Weighted clusters for a compass-type model on the triangle-decorated body-centred cubic lattice, K = (1, 1, 1)

Spins 1/2 with Pauli matrices σ = (X, Y, Z) sit on the infinite body-centred cubic lattice with an extra site joined to both ends of every bond. Its 3D cell has five sites (A, B1 to B4), and A(1,0,0) is A shifted by (1,0,0) cells. Each cell's twelve bonds form three symmetry classes:
class 1, K₁ = 1: x-bonds A–A(1,0,0), A–A(0,1,0), A–A(0,0,1), A–A(1,1,1) (original bonds, making a connected net)
class 2, K₂ = 1: y-bonds A–B1(0,1,0), A–B2, A–B3, A–B4 (making four-arm stars)
class 3, K₃ = 1: x-bonds A–B1, A–B2(−1,0,0), A–B3(0,0,−1), A–B4(1,1,1) (making four-arm stars)
H = Σ K σᵞᵢσᵞⱼ counts each bond once. Here γ is the bond's own axis. Bound the ground-state energy per site, e.

Bounds are rounded outwards (lower ones down, upper ones up). Gaps and percentages come from the printed numbers.

Let k₁, k₂, k₃ be the means of ⟨σᵞσᵞ⟩ over each class. Then e = 0.8 k₁ + 0.8 k₂ + 0.8 k₃. A site's half of its bonds splits by axis into anticommuting sums, with norms (6, 2) at A and (0.5, 0.5) at B1. Their squares add, so e ≥ −(1/5)√(6² + 2²) − (4/5)√(0.5² + 0.5²) ≥ −1.8306.

Any state bounds e from above. These repeat a unit along the given cell vectors, perhaps with commuting or disjoint gates on top, so that interval arithmetic can evaluate them on the infinite lattice.
optimized unit | repeated by | e ≤
ten unentangled spins | (1,1,0) (1,0,1) (0,1,1) | −1.6 + 10⁻⁶
ten spins with 24 commuting gates exp(−iθSᶻSᶻ), one a bond, in local axes | (1,1,0) (1,0,1) (0,1,1) | −1.6309
one 10-site cluster | (1,1,0) (1,0,1) (0,1,1) | −1.6241
one 16-site and four 1-site clusters joined by three 4-site gates | (1,1,2) (1,−1,0) (0,1,−1) | −1.6263

For Anderson's cluster bound, spread one cell's total couplings, 4 for k₁, 4 for k₂ and 4 for k₃, over the matching terms in a cluster, to make an operator W. Averaged over its symmetry copies, ⟨W⟩ = 5e in the ground state, so e ≥ λ/5 for its lowest eigenvalue λ. The weights can be tuned, and other terms added with weights that cancel over equivalent places, since neither changes that average. These are six of 50 clusters tried with tuned weights, each the best trade-off of bound and simplicity in its size range, except IV, picked as a weaker contrast:
I, B1 with its two neighbours and two further sites: B1, A(0,−1,0), A, B1(0,1,0), A(0,−2,0)
II, a class-1 square with three of its 50 neighbours: A, A(1,0,0), A(1,1,0), A(0,1,0), B1(0,1,0), B1(1,1,0), B2
III, a class-2 bond with seven of its 15 neighbours: A, B1(0,1,0), A(0,1,0), B2(−1,0,0), A(−1,0,0), B2, A(1,0,0), B1, A(0,−1,0)
IV, A with eight of its 16 neighbours: A, B1, B2(−1,0,0), B3(0,0,−1), B4(1,1,1), A(−1,0,0), A(0,−1,0), A(0,0,−1), A(1,1,1)
V, a class-3 bond with nine of its 15 neighbours: A, B1, A(0,−1,0), B2, A(1,0,0), B2(−1,0,0), A(−1,0,0), B1(0,1,0), A(0,1,0), B3, B4
VI, a class-3 bond with eleven of its 15 neighbours: A, B1, A(0,−1,0), B2, A(1,0,0), B2(−1,0,0), A(−1,0,0), B1(0,1,0), A(0,1,0), B3, B4, A(0,0,1), A(−1,−1,−1)

The table has certified lower bounds on e, with the number of free weights in brackets. The gap is from a row's best bound to the best trial state's energy, relative to that energy's magnitude, 1.6309.
cluster | sites | bonds by class | equal weights | tuned weights | added pair terms | added four-site terms | gap | seconds
I | 5 | 2+2+1 | −1.7267 | −1.7238 (2) | −1.7238 (9) | none free | 5.7% | 0.1
II | 7 | 4+3+3 | −1.7495 | −1.6870 (7) | −1.6842 (27) | not run | 3.3% | 0.5
III | 9 | 4+4+4 | −1.7274 | −1.6808 (3) | −1.6607 (12) | not run | 1.8% | 0.7
IV | 9 | 4+4+4 | −1.7889 | none free | none free | none free | 9.7% | 0.2
V | 11 | 4+6+4 | −1.6923 | −1.6668 (4) | −1.6334 (30) | not run | 0.15% | 5
VI | 13 | 6+6+6 | −1.6977 | −1.6559 (6) | −1.6334 (54) | not run | 0.15% | 52
On V, tuned weights close 42% of the gap from −1.6923 and added pair terms 54%. The 7 sites of II beat the 9 of IV by 0.1047.

Number the sites of V from 1 to 11. Each row's terms share its weight evenly.
for | terms | equal weight | mean in a ground state of that W | tuned weight
k₁ | 1–3, 1–7 | 2 | −0.902 | 3.8
k₁ | 1–5, 1–9 | 2 | −0.953 | 0.2
k₂ | 1–4, 1–8 | 4/3 | −0.134 | 2.1
k₂ | 1–10, 1–11 | 4/3 | −0.261 | 0.8
k₂ | 2–3, 6–7 | 4/3 | −0.342 | 1.1
k₃ | 1–2, 1–6 | 2 | −0.902 | 2.9
k₃ | 4–5, 8–9 | 2 | −0.982 | 1.1
Equal weights let k₂ be −0.342 on 2–3 but −0.134 on the equivalent 1–4. Tuning gives these two terms the weights 0.55 and 1.1, and both means become −0.196 in a mixture of the tuned W's lowest states. With these rounded weights, interval Cholesky factorization proves W ≥ −8.3339, so e ≥ −1.6668.

That optimum still tells apart operators that the lattice makes equivalent. Added terms equalize the set below, the best of up to four tried, using two of the 26 further free weights.
added terms | mean beforehand | weight
X₁X₄, X₁X₈ | 0.920 | −1.77
X₁X₁₀, X₁X₁₁ | 0.000 | −1.53
X₂X₃, X₆X₇ | 1.000 | 3.3
The seven earlier weights are now 3.7, 0.3, 1.64, 1.69, 0.67, 4.29, −0.29. With this rounding, W ≥ −8.1675, so e ≥ −1.6335, a gain of 0.0333. The table's −1.6334 comes from a separate certificate, with all 30 free weights tuned to seven decimals.

The best lower bound is the table's entry for V with added pair terms, whose certificate isn't printed. So −1.6334 ≤ e ≤ −1.6309, which is 0.0309 to 0.0334 below the unentangled state's −1.6.
uncertified mean | optimum of cluster V | best trial state | difference × coefficient in e
k₁ | −0.9715 | −0.9758 | −0.0034
k₂ | −0.0925 | −0.0781 | 0.0115
k₃ | −0.9776 | −0.9848 | −0.0058
The last column adds up to 0.0023, which differs from cluster V's gap of 0.0025 owing to rounding.

Retuning cluster V, without added terms, at other values of K₃ gives these bounds, beside its uncertified means:
K₃ | e ≥ | k₁ | k₂ | k₃
0.25 | −1.1339 | −0.79 | −0.44 | −0.77
0.5 | −1.3007 | −0.87 | −0.32 | −0.87
0.75 | −1.4803 | −0.92 | −0.24 | −0.92
1.25 | −1.8571 | −0.96 | −0.16 | −0.96
1.5 | −2.0500 | −0.97 | −0.14 | −0.97
2 | −2.4399 | −0.98 | −0.11 | −0.98
Used as a trial state at another K₃, the original ground state has energy e + (0.8 k₃)(K₃ − 1), which can't be below that row's bound. Since e ≤ −1.6309, K₃ = 0.25 gives k₃ ≤ (−1.1339 + 1.6309)/(−0.6) ≤ −0.828.